Ising model on the two-layer bcc(110) film, with J₁, J₁′, J₂, J₃ and J₃′

The infinite two-layer bcc(110) film consists of the integer points (x, y, z) with z = 0 or 1 and x + y + z even, with metric R² = x² + 2y² + 2z². Each site has a spin σ = ±1, and H = Σ J σᵢσⱼ, counting each pair once, with couplings labelled by symmetry class.

class | R² | example | pairs per site
1 | 3 | (0,0,0) to (1,1,0), Δz = 0 | 2
1′ | 3 | (0,0,0) to (1,0,1), Δz = ±1 | 1
2 | 4 | (0,0,0) to (0,1,1), Δz = ±1 | 1
3 | 8 | (0,0,0) to (2,1,1), Δz = ±1 | 2
3′ | 8 | (0,0,0) to (0,2,0), Δz = 0 | 1

Bound the ground-state energy per site, E₀, for (J₁, J₁′, J₂, J₃, J₃′) = (3, 1, −2, 3, 1), (6, −1, 6, −5, 1), (8, 4, −5, 6, 6) and (−4, 3, −2, 1, 1).

With spatial averages C = ⟨σᵢσⱼ⟩, the energy per site is E = 2J₁C₁ + J₁′C₁′ + J₂C₂ + 2J₃C₃ + J₃′C₃′. An inequality that holds in every state of a small cluster can be averaged over all the cluster's symmetry images. That makes it a linear constraint on these moments in any configuration, periodic or not. Below, a, b, c, … are the values on a cluster's sites, in order, and brackets give the classes of their pairs. Each step adds a constraint that the last optimum violates, and minimizes E again. The steps were picked from a wider search, with the final certificate known.

For (3, 1, −2, 3, 1), E = 6C₁ + C₁′ − 2C₂ + 6C₃ + C₃′. Term by term, E ≥ −16 at the moments (C₁, C₁′, C₂, C₃, C₃′) = (−1, −1, 1, −1, −1).
On the equilateral triangle a (0,0,0), b (0,2,0), c (2,1,1) [ac, bc in class 3; ab in 3′], ⟨(a+b+c)²⟩ = 3 + 4C₃ + 2C₃′ ≥ 1, as the sum is odd, so L₁ = 1 + 2C₃ + C₃′ ≥ 0. It was −2 at the last optimum; now linear programming gives E ≥ −14 at (−1, −1, 1, −1, 1).
On the triangle a (0,0,0), b (1,1,0), c (−1,0,1) [ab in 1; ac in 1′; bc in 3], (a+b+c)² ≥ 1 gives L₂ = 1 + C₁ + C₁′ + C₃ ≥ 0. It was −2; now E ≥ −12 at (−1, 1, 1, −1, 1).
On (0,0,0), (1,1,0), (1,0,1) [ab in 1; ac in 1′; bc in 2], (a+b−c)² ≥ 1 gives L₃ = 1 + C₁ − C₁′ − C₂ ≥ 0. It was −2; now E ≥ −8 at (−1, 1, −1, −1, 1).
The certificate is E + 8 = L₁ + 3L₂ + 2L₃ + (1 + C₁) + (1 + C₃), in which no term is negative. From above, a search of periodic cells suggests σ = −1 only where y ≡ 0 mod 2 (4-site cell). Per cell 8 of 8, 0 of 4, 4 of 4, 8 of 8 and 0 of 4 pairs are antiparallel, which matches the optimum, so E₀ = −8.
Relative to the ordering energy (a uniformly random configuration’s energy minus this one’s), 8, the gap went 100%, 75%, 50%, 0, and dropping one constraint reopens it to 25% (L₁), 75% (L₂) or 50% (L₃). For general couplings the multipliers are J₃′ on L₁, J₁′ − J₂ on L₂, −J₂ on L₃, 2J₁ − J₁′ + 2J₂ on (1 + C₁) and J₂ + 2J₃ − J₁′ − 2J₃′ on (1 + C₃). Varying J₂ alone, the proof holds for −5/2 ≤ J₂ ≤ 0.

For (6, −1, 6, −5, 1), E = 12C₁ − C₁′ + 6C₂ − 10C₃ + C₃′. With L₁ to L₃, E ≥ −30 at (−1, 1, −1, 1, −1).
On the sites of L₁, (a+b−c)² ≥ 1 gives L₄ = 1 − 2C₃ + C₃′ ≥ 0. It was −2; now E ≥ −28 at (−1, 1, −1, 1, 1).
On the sites of L₂, (a+b−c)² ≥ 1 gives L₅ = 1 + C₁ − C₁′ − C₃ ≥ 0. It was −2; now E ≥ −26 at (−1, −1, −1, 1, 1).
On the sites of L₃, (a+b+c)² ≥ 1 gives L₆ = 1 + C₁ + C₁′ + C₂ ≥ 0. It was −2; now E ≥ −15 at (0, 0, −1, 1, 1).
The certificate is E + 15 = L₄ + (13/2)L₅ + (11/2)L₆ + (1/2)(1 + C₂) + (3/2)(1 − C₃). Take σ = −1 only where x + 2y ≡ 0, 1 mod 4 (8-site cell). Per cell 8 of 16, 4 of 8, 8 of 8, 0 of 16 and 0 of 8 pairs are antiparallel, which matches the optimum, so E₀ = −15.
Relative to the ordering energy, 15, the gap went 100%, 87%, 73%, 0, and dropping one constraint reopens it to 13% (L₄), 87% (L₅) or 73% (L₆). For general couplings the multipliers are J₃′ on L₄, (2J₁ − J₁′)/2 on L₅, (2J₁ + J₁′)/2 on L₆, (2J₂ − 2J₁ − J₁′)/2 on (1 + C₂) and (J₁′ − 2J₁ − 4J₃ − 4J₃′)/2 on (1 − C₃). Varying J₁′ alone, the proof holds for −4 ≤ J₁′ ≤ 0. Above 0 the structure is beaten by σ = −1 only where x ≡ 0 mod 2 (4-site cell), with moments (−1, −1, 1, 1, 1).

For (8, 4, −5, 6, 6), E = 16C₁ + 4C₁′ − 5C₂ + 12C₃ + 6C₃′. With L₁ to L₆, E ≥ −22 at (−1, 0, 0, 0, −1).
On (0,0,0), (1,1,0), (0,2,0) [ab, bc in 1; ac in 3′], (a+b+c)² ≥ 1 gives L₇ = 1 + 2C₁ + C₃′ ≥ 0. It was −2; now E ≥ −53/3 at (−1/3, −1/3, 1, −1/3, −1/3).
On (0,0,0), (0,2,0), (0,1,1) [ac, bc in 2; ab in 3′], (a+b−c)² ≥ 1 gives L₈ = 1 − 2C₂ + C₃′ ≥ 0. It was −4/3; now E ≥ −33/2 at (−1/2, 0, 1/2, −1/2, 0).
On a (0,0,0), b (2,0,0), c (1,1,0), d (0,−1,1), e (1,0,1), f (0,1,1), add these lines, whose means follow the arrows:
  ac + bc + de + ef → 4C₁
  be − ae → 0, in class 1′
  −(ad + af) → −2C₂
  bd + bf → 2C₃
  df → C₃′
Over 2⁶ states the least sum is −3, so L₉ = 3 + 4C₁ − 2C₂ + 2C₃ + C₃′ ≥ 0. It was −1; now E ≥ −43/3 at (−1/3, −1/3, 1/3, −1/3, −1/3).
The certificate is E + 43/3 = (11/6)L₁ + 4L₂ + (5/3)L₇ + (1/3)L₈ + (13/6)L₉. Take σ = −1 only where 2x + y ≡ 0, 1, 2 mod 6 (12-site cell). Per cell 16 of 24, 8 of 12, 4 of 12, 16 of 24 and 8 of 12 pairs are antiparallel, which matches the optimum, so E₀ = −43/3.
Relative to the ordering energy, 43/3, the gap went 53%, 23%, 15%, 0, and dropping one constraint reopens it to 26% (L₁), 19% (L₂), 12% (L₇), 4.7% (L₈) or 15% (L₉). The simpler choice of σ = −1 only where y ≡ 0 mod 2 (4-site cell) has moments (−1, 1, −1, −1, 1), so the certificate's nonzero term is L₈ = 4, and it lies (1/3)·4 = 4/3 above the lower bound.

For (−4, 3, −2, 1, 1), E = −8C₁ + 3C₁′ − 2C₂ + 2C₃ + C₃′. With L₁ to L₉, E ≥ −14 at (1, −1, 1, −1, 1).
On the sites of L₃, (a−b+c)² ≥ 1 gives L₁₀ = 1 − C₁ + C₁′ − C₂ ≥ 0. It was −2; now E ≥ −10 at (1, −1, −1, −1, 1).
The certificate is E + 10 = L₁ + 2L₁₀ + 6(1 − C₁) + (1 + C₁′). Take σ = −1 only where z ≡ 1 mod 2 (2-site cell). Per cell 0 of 4, 2 of 2, 2 of 2, 4 of 4 and 0 of 2 pairs are antiparallel, which matches the optimum, so E₀ = −10.
Relative to the ordering energy, 10, the gap went 40%, 0, and dropping one constraint reopens it to 20% (L₁) or 40% (L₁₀). For general couplings the multipliers are J₃′ on L₁, −J₂ on L₁₀, J₂ − 2J₁ on (1 − C₁), J₁′ + J₂ on (1 + C₁′) and 2J₃ − 2J₃′ on (1 + C₃). Varying J₁′ alone, the proof holds for J₁′ ≥ 2.

The searches whose results were kept took 0.8 s.